Bottom of the lowest band, from local energies, in a hexagonal lattice with space group P6/mcc

A particle in the infinite continuum has H = −∇² + V, where

V = C₁ − 0.4 C₂
C₁ = cos x + cos y + cos(x − y)
C₂ = [cos(3x − 2y) − cos(3x − y) − cos(2x − 3y) + cos(2x + y) + cos(x − 3y) − cos(x + 2y)] cos z

The coordinates are the phases bᵢ·r of the cell's reciprocal basis, so ∇² = ∂x² + ∂x∂y + ∂y² + 0.5∂z², with energies in units of ħ²b₁²/2m. Reciprocal vectors G = (h, j, l) have integer entries, and |G|² = h² + hj + j² + 0.5l². Bound the least energy E₀, which is measured from V's mean.

Bounds are rounded outwards (lower ones down, upper ones up). Percentages come from the printed numbers.

Term by term V ≥ −(1×3 + 0.4×6) = −5.4, and subdividing the cell proves V ≥ v = −2.29. To improve on E₀ ≥ −2.29, write H = (∇ + ∇S)†·(∇ + ∇S) + ε, with S real and periodic. Here ε = V + ∇²S − |∇S|² is the local energy of exp(−S). The first term is nonnegative and annihilates exp(−S), so min ε ≤ E₀ ≤ max ε (Barta).

Build S from C₁ and C₂. Each symmetrized wave C below has −∇²C = tC, so its coefficient in ∇Cᵢ·∇Cⱼ is that in CᵢCⱼ times (tᵢ + tⱼ − t)/2.

wave | t | size at most
C₁ | 1 | 3
C₂ | 7.5 | 6
C₃ = cos 2z | 2 | 1
C₄ = cos(2x − y) + cos(x − 2y) + cos(x + y) | 3 | 3
C₅ = [cos x + cos y + cos(x − y)] cos 2z | 3 | 3
C₆ = cos 2x + cos 2y + cos(2x − 2y) | 4 | 3
C₇ = [cos(2x − y) + cos(x − 2y) + cos(x + y)] cos 2z | 5 | 3
C₈ = cos(3x − 2y) + cos(3x − y) + cos(2x − 3y) + cos(2x + y) + cos(x − 3y) + cos(x + 2y) | 7 | 6
C₉ = [cos(3x − 2y) + cos(3x − y) + cos(2x − 3y) + cos(2x + y) + cos(x − 3y) + cos(x + 2y)] cos 2z | 9 | 6
C₁₀ = cos(4x − 2y) + cos(2x − 4y) + cos(2x + 2y) | 12 | 3
C₁₁ = [cos(4x − 3y) − cos(4x − y) − cos(3x − 4y) + cos(3x + y) + cos(x − 4y) − cos(x + 3y)] cos z | 13.5 | 6
C₁₂ = [cos(4x − 2y) + cos(2x − 4y) + cos(2x + 2y)] cos 2z | 14 | 3
C₁₃ = cos 4x + cos 4y + cos(4x − 4y) | 16 | 3
C₁₄ = [cos 4x + cos 4y + cos(4x − 4y)] cos 2z | 18 | 3
C₁₅ = cos(5x − 4y) + cos(5x − y) + cos(4x − 5y) + cos(4x + y) + cos(x − 5y) + cos(x + 4y) | 21 | 6
C₁₆ = [cos(5x − 4y) + cos(5x − y) + cos(4x − 5y) + cos(4x + y) + cos(x − 5y) + cos(x + 4y)] cos 2z | 23 | 6
C₁₇ = cos 5x + cos 5y + cos(5x − 5y) | 25 | 3
C₁₈ = cos(6x − 3y) + cos(3x − 6y) + cos(3x + 3y) | 27 | 3
C₁₉ = [cos 5x + cos 5y + cos(5x − 5y)] cos 2z | 27 | 3
C₂₀ = cos(6x − 4y) + cos(6x − 2y) + cos(4x − 6y) + cos(4x + 2y) + cos(2x − 6y) + cos(2x + 4y) | 28 | 6
C₂₁ = [cos(6x − 3y) + cos(3x − 6y) + cos(3x + 3y)] cos 2z | 29 | 3
C₂₂ = [cos(6x − 4y) + cos(6x − 2y) + cos(4x − 6y) + cos(4x + 2y) + cos(2x − 6y) + cos(2x + 4y)] cos 2z | 30 | 6

C₁² = 3/2 + C₁ + C₄ + (1/2) C₆, so |∇C₁|² = 3/2 + (1/2) C₁ − (1/2) C₄ − (1/2) C₆
C₁C₂ = −(1/2) C₂ + (1/2) C₁₁, so ∇C₁·∇C₂ = −(1/4) C₂ − (5/4) C₁₁
C₂² = 3/2 − (1/2) C₁ + (3/2) C₃ − (1/2) C₄ − (1/2) C₅ − (1/2) C₇ + (1/2) C₈ + (1/2) C₉ − (1/2) C₁₀ − (1/2) C₁₂ − (1/2) C₁₃ − (1/2) C₁₄ + (1/2) C₁₅ + (1/2) C₁₆ − (1/2) C₁₇ − (1/2) C₁₈ − (1/2) C₁₉ + (1/4) C₂₀ − (1/2) C₂₁ + (1/4) C₂₂, so |∇C₂|² = 45/4 − (7/2) C₁ + (39/4) C₃ − 3 C₄ − 3 C₅ − (5/2) C₇ + 2 C₈ + (3/2) C₉ − (3/4) C₁₀ − (1/4) C₁₂ + (1/4) C₁₃ + (3/4) C₁₄ − (3/2) C₁₅ − 2 C₁₆ + (5/2) C₁₇ + 3 C₁₈ + 3 C₁₉ − (13/8) C₂₀ + (7/2) C₂₁ − (15/8) C₂₂

For S = s₁C₁ + s₂C₂, ε has mean −1.5 s₁² − 11.25 s₂², and its terms include C₁ times 1 − s₁ − 0.5 s₁² + 3.5 s₂² and C₂ times −0.4 − 7.5 s₂ + 0.5 s₁s₂.

The coefficients 1 and −4/75 would make ∇²S cancel V. Tuned for a term-by-term estimate, S = 0.34 C₁ − 0.054 C₂ gives
ε = −0.206205 + 0.612406 C₁ − 0.00418 C₂ − 0.028431 C₃ + 0.066548 C₄ + 0.008748 C₅ + 0.0578 C₆ + 0.00729 C₇ − 0.005832 C₈ − 0.004374 C₉ + 0.002187 C₁₀ − 0.0459 C₁₁ + 0.000729 C₁₂ − 0.000729 C₁₃ − 0.002187 C₁₄ + 0.004374 C₁₅ + 0.005832 C₁₆ − 0.00729 C₁₇ − 0.008748 C₁₈ − 0.008748 C₁₉ + 0.0047385 C₂₀ − 0.010206 C₂₁ + 0.0054675 C₂₂.
The waves add up to at most 2.8935 in size, so E₀ ≥ −3.100, which is no better than v.

Tuned for the true minimum, S = 0.43 C₁ − 0.048 C₂ gives
ε = −0.30327 + 0.485614 C₁ − 0.05032 C₂ − 0.022464 C₃ + 0.099362 C₄ + 0.006912 C₅ + 0.09245 C₆ + 0.00576 C₇ − 0.004608 C₈ − 0.003456 C₉ + 0.001728 C₁₀ − 0.0516 C₁₁ + 0.000576 C₁₂ − 0.000576 C₁₃ − 0.001728 C₁₄ + 0.003456 C₁₅ + 0.004608 C₁₆ − 0.00576 C₁₇ − 0.006912 C₁₈ − 0.006912 C₁₉ + 0.003744 C₂₀ − 0.008064 C₂₁ + 0.00432 C₂₂.
At (π, π/2, 0), ε ≈ −0.865, and subdivision proves −0.867 ≤ ε ≤ 1.72 everywhere.

Since min ε is concave in S, it can be maximized numerically, and then proved by subdivision. The listed waves join S in order of their terms' sizes in the last ε above. The shortfall is measured from the upper end of −0.6734 ≤ E₀ ≤ −0.6733, which Ritz's method and a Schur complement give in 521 fully symmetric functions (the ground state is positive, so it has that symmetry).

waves in S | rounded coefficients of C₁, C₂ | E₀ ≥ | relative shortfall | time
C₁ and C₂ | 0.42, −0.048 | −0.866 | 29% | 2.2 s
+ C₄, C₁₁ | 0.41, −0.047 | −0.866 | 29% (no gain) | 0.7 s
+ C₆, C₈, C₁₆ | 0.57, −0.051 | −0.786 | 17% | 0.9 s
+ C₃, C₅, C₂₀, C₂₁, C₂₂ | 0.56, −0.052 | −0.727 | 8.0% | 1.0 s
+ C₇, C₉, C₁₀, C₁₂, C₁₃, C₁₄, C₁₅, C₁₇, C₁₈, C₁₉ | 0.55, −0.054 | −0.700 | 4.0% | 1.3 s

The dual of the first row minimizes the energy over densities subject only to the uncertainty relation ⟨−∇²⟩ ≥ (1/4) ⟨C₁⟩²/⟨3/2 + (1/2) C₁ − (1/2) C₄ − (1/2) C₆⟩ and those for other mixtures of C₁ and C₂. These means are uncertified:

mean of | relaxed density | ground state
C₁ | −0.93 | −0.89
C₂ | 0.61 | 0.17
−∇² | 0.31 | 0.29

Second-order perturbation theory gives −1²×(3/2)/1 − 0.4²×(3/2)/7.5 ≈ −1.532, which is provably too low, by about 128% of |E₀|.